Do 6dπ and 6hσ cross in LiHe⁴⁺?

An electron in ℝ³ has H = −½Δ − 3/r_A − 2/r_B in atomic units, with A and B fixed R apart. In ξ = (r_A+r_B)/R and η = (r_B−r_A)/R, the level 6dπ has axial angular momentum m = 1, 3 nodes in ξ and one node in η, and 6hσ has m = 0, no node in ξ and 5 nodes in η (the names are those of the united atom). Are their energies E(R) ever equal?

Bounds are rounded outwards (lower ones down, upper ones up). The column "apart by at least" and the percentage come from the printed bounds.

6dπ starts from charge 5's 6d as −25/72 − 0.006614R². 5pπ and 6dπ never cross, so at large R they end at −9/50 (n = 5 on A) and −1/8 (n = 6 on A), 6dπ with parabolic numbers n₁ = 3, n₂ = 1. There it is about −1/8 − 2/R + 12/R².
6hσ starts from charge 5's 6h as −25/72 − 0.001079R². The levels 1sσ, 2pσ, … differ only in η nodes and never cross. At large R the first 5 go to A's n = 1 to 3 and B's n = 1 to 2, so 6hσ ends at −9/32 on A, with n = 4 and parabolic numbers n₁ = 0, n₂ = 3. There it is about −9/32 − 2/R − 12/R².
These series put 6dπ lower at small R and 6hσ lower at large R.

With E = −2p²/R², 2r_Ar_B(H−E) is the sum of X = −∂(ξ²−1)∂ + m²/(ξ²−1) + p²(ξ²−1) − 5Rξ on ξ > 1 and Y = −∂(1−η²)∂ + m²/(1−η²) + p²(1−η²) − Rη on |η| < 1. 6dπ pairs X's fourth eigenvalue α with Y's second β, and 6hσ the lowest with the sixth. As α + β grows with p and vanishes at the level, a level is above a trial energy exactly when its α + β > 0 there. On Laguerre and Legendre series, X and Y are diagonal plus a sum of squares. Dropping the squares beyond a cut gives exact floors under α and β, and zeroing the coefficients beyond it gives ceilings.
At R = 1.2 and p = 0.502, 6dπ has α ≤ −6.19 and β ≤ 6.17, so α + β ≤ −0.02; 6hσ has α ≥ −30.02 and β ≥ 30.13, so α + β ≥ 0.11. So 6dπ < −2(0.502/1.2)² < 6hσ.
At R = 2 and p = 0.835, 6dπ has α ≥ −6.3 and β ≥ 6.4, so α + β ≥ 0.1; 6hσ has α ≤ −30.6 and β ≤ 30.4, so α + β ≤ −0.2. So 6hσ < −2(0.835/2)² < 6dπ.
Hence they cross between 1.2 and 2. At 2, cuts at N Laguerre and L Legendre terms give:
N | L | 6hσ | 6dπ | apart by at least | time
5 | 7 | [−0.355, −0.351] | [−0.495, −0.343] | overlap | 10 ms
6 | 7 | [−0.354, −0.351] | [−0.446, −0.345] | overlap | 10 ms
7 | 7 | [−0.354, −0.351] | [−0.408, −0.345] | overlap | 10 ms
8 | 7 | [−0.354, −0.351] | [−0.377, −0.345] | overlap | 10 ms
10 | 7 | [−0.3540, −0.3516] | [−0.3459, −0.3458] | 0.0057 | 10 ms

Bisecting [1.2, 2], with cuts that enclose each level to 1/30 of their difference before rounding:
R | 6dπ | 6hσ | lower | N, L (each the larger of the two levels')
1.5 | [−0.349721, −0.349719] | [−0.349691, −0.349690] | 6dπ | 12, 9
1.8 | [−0.3477, −0.3476] | [−0.3509, −0.3508] | 6hσ | 10, 8
1.6 | [−0.34916, −0.34915] | [−0.35005, −0.35003] | 6hσ | 11, 8
1.55 | [−0.34946, −0.34945] | [−0.34987, −0.34986] | 6hσ | 12, 8
1.52 | [−0.34962, −0.34961] | [−0.34976, −0.34975] | 6hσ | 12, 9
1.51 | [−0.349670, −0.349668] | [−0.349724, −0.349723] | 6hσ | 12, 9
1.505 | [−0.349695, −0.349694] | [−0.349708, −0.349707] | 6hσ | 12, 9
A crossing lies in [1.5, 1.505], a range of 0.33%. The product RE falls as R grows, by the virial theorem, so the energy there is between 1.505×(−0.3497)/1.5 ≥ −0.3509 and 1.5×(−0.34971)/1.505 ≤ −0.3485, using long cuts for 6dπ's floor at 1.505 and its ceiling at 1.5.

There, uncertified, 6dπ has kinetic energy 0.342, ⟨ξ⟩ = 4.69 and ⟨η⟩ = −0.04 in its eigenfunctions of X and Y, and 6hσ has 0.355, 8.71 and −0.01, so the slopes differ by 0.013/1.50 ≈ 0.0087.

Since RE falls, on a stretch [x, y] the difference 6dπ − 6hσ is at least (y × 6dπ's floor at y − x × 6hσ's ceiling at x)/y:
on [3.63, 4], (3.63×0.363 − 4×0.319)/4 ≥ 0.0104;
on [3.35, 3.63], (3.35×0.36 − 3.63×0.325)/3.63 ≥ 0.00723;
on [3.13, 3.35], (3.13×0.358 − 3.35×0.329)/3.35 ≥ 0.00548;
on [2.96, 3.13], (2.96×0.357 − 3.13×0.332)/3.13 ≥ 0.00561;
on [2.82, 2.96], (2.82×0.356 − 2.96×0.334)/2.96 ≥ 0.00516;
on [2.7, 2.82], (2.7×0.355 − 2.82×0.336)/2.82 ≥ 0.00389;
on [2.6, 2.7], (2.6×0.354 − 2.7×0.338)/2.7 ≥ 0.00288;
on [2, 2.024], (2×0.3516 − 2.024×0.3457)/2.024 ≥ 0.00173.
With 11 more such stretches, not shown, that excludes a crossing from 2 to 4.